A one-dimensional mixture of four Bose gases with contact repulsion

Spinless particles fill an infinite line, with ħ = 1, total density 1 and pair potentials λc δ(x − x′). We bound the ground-state energy per particle, E, at λ = 0.02, 0.2, 1 and 10.

Species | Density | Mass | c with A | c with B | c with C | c with D
A (boson) | 0.2 | 1 | 5 | 2 | 4 | 1
B (boson) | 0.4 | 1 | 2 | 5 | 2 | 0
C (boson) | 0.3 | 1 | 4 | 2 | 4 | 2
D (boson) | 0.1 | 1 | 1 | 0 | 2 | 3

Bounds on E and e(γ) are rounded outwards (lower ones down, upper ones up). Gaps come from the printed numbers.

A Lieb–Liniger gas of density n, inverse mass μ and coupling g has the energy density μn³e(γ)/2, with γ = g/(μn). Here e rises from γ at weak coupling to π²/3, and is enclosed from its integral equation, at the unrounded γ. The lowest state of any symmetry is bosonic, so this is a lower bound for any set of species that share μ and g. Split H into such pieces, where the μ's of those that hold a species add to at most its 1/mass, and the g's of those that hold a pair to at most its λc. The pieces' energies add to a lower bound.

λ | Piece | n | μ | g | γ | e(γ) ≥ | Energy
0.02 | ABC | 0.9 | 0.49 | 0.04 | 0.0907 | 0.07964 | 0.014224
0.02 | ACD | 0.6 | 0.24 | 0.02 | 0.139 | 0.1181 | 0.003061
0.02 | AC | 0.5 | 0.2 | 0.02 | 0.200 | 0.1646 | 0.002058
0.02 | A | 0.2 | 0.07 | 0.02 | 1.43 | 0.8327 | 0.000233
0.02 | B | 0.4 | 0.51 | 0.06 | 0.294 | 0.2319 | 0.003785
0.02 | D | 0.1 | 0.76 | 0.04 | 0.526 | 0.3820 | 0.000145
So E ≥ 0.02350. Unused coupling: CD 0.02.
0.2 | ABC | 0.9 | 0.54 | 0.4 | 0.823 | 0.5493 | 0.10812
0.2 | ACD | 0.6 | 0.27 | 0.2 | 1.23 | 0.7489 | 0.02184
0.2 | AC | 0.5 | 0.19 | 0.2 | 2.11 | 1.086 | 0.01290
0.2 | B | 0.4 | 0.46 | 0.6 | 3.26 | 1.418 | 0.02087
0.2 | D | 0.1 | 0.73 | 0.4 | 5.48 | 1.844 | 0.00067
So E ≥ 0.1644. Unused coupling: AA 0.2, CD 0.2.
1 | ABC | 0.9 | 0.68 | 2 | 3.27 | 1.420 | 0.3520
1 | ACD | 0.6 | 0.22 | 1 | 7.58 | 2.104 | 0.0500
1 | AC | 0.5 | 0.096 | 1 | 20.8 | 2.743 | 0.0165
1 | A | 0.2 | 0.004 | 1 | 1250 | 3.279 | 0.0001
1 | B | 0.4 | 0.32 | 3 | 23.4 | 2.796 | 0.0286
1 | D | 0.1 | 0.78 | 2 | 25.6 | 2.833 | 0.0011
So E ≥ 0.448. Unused coupling: CD 1.
10 | ABC | 0.9 | 1 | 20 | 22.2 | 2.773 | 1.0108
10 | D | 0.1 | 1 | 30 | 300 | 3.246 | 0.0016
So E ≥ 1.012. Unused coupling: AA 30, AC 20, AD 10, BB 30, CC 20, CD 20.

From above, a group of species shares one Lieb–Liniger wavefunction, with μ averaged over its particles and g over its pairs. Groups that overlap are independent, and add the mean field λc n n′ for each two of their species. Separate domains divide the line; n is then the density inside one, and its energy is weighted by its share.

λ | Group | Domain (share) | n | μ | g | γ | e(γ) ≤ | Energy
0.02 | AC | 1 (1) | 0.5 | 1 | 0.0832 | 0.166 | 0.1394 | 0.008713
0.02 | B | 1 (1) | 0.4 | 1 | 0.1 | 0.250 | 0.2010 | 0.006432
0.02 | D | 1 (1) | 0.1 | 1 | 0.06 | 0.600 | 0.4259 | 0.000213
Mean field adds 0.009600, so E ≤ 0.02496.
0.2 | AC | 1 (1) | 0.5 | 1 | 0.832 | 1.66 | 0.9274 | 0.05796
0.2 | B | 1 (1) | 0.4 | 1 | 1 | 2.50 | 1.212 | 0.03878
0.2 | D | 1 (1) | 0.1 | 1 | 0.6 | 6.00 | 1.919 | 0.00096
Mean field adds 0.09600, so E ≤ 0.1937.
1 | AB | 1 (0.67) | 60/67 | 1 | 11/3 | 4.09 | 1.6039 | 0.3859
1 | D | 1 (0.67) | 10/67 | 1 | 3 | 20.1 | 2.7266 | 0.0030
1 | C | 2 (0.33) | 10/11 | 1 | 4 | 4.40 | 1.6632 | 0.2062
Mean field adds 0.0299, so E ≤ 0.625.
10 | AC | 1 (0.55) | 10/11 | 1 | 41.6 | 45.8 | 3.0207 | 0.6241
10 | B | 2 (0.45) | 8/9 | 1 | 50 | 56.3 | 3.0682 | 0.4849
10 | D | 2 (0.45) | 2/9 | 1 | 30 | 135 | 3.1946 | 0.0079
So E ≤ 1.117.

Method | λ = 0.02 | λ = 0.2 | λ = 1 | λ = 10
E ≥, pieces of one species (0.03 s per λ) | 0.01098 | 0.0638 | 0.125 | 0.159
E ≥, pieces of up to two species (0.09 s) | 0.02068 | 0.1383 | 0.339 | 0.538
E ≥, pieces of up to three species (0.1 s) | 0.02350 | 0.1644 | 0.448 | 1.012
E ≥, pieces of up to four species (0.1 s) | 0.02350 | 0.1644 | 0.448 | 1.012
E ≤, all independent | 0.02539 | 0.2079 | 0.846 | 7.360
E ≤, one group | 0.02555 | 0.2030 | 0.654 | 1.437
E ≤, all apart | 0.03927 | 0.2921 | 0.833 | 1.506
E ≤, best grouping | 0.02496 | 0.1937 | 0.625 | 1.117
best gap/upper bound | 5.8% | 15% | 28% | 9.4%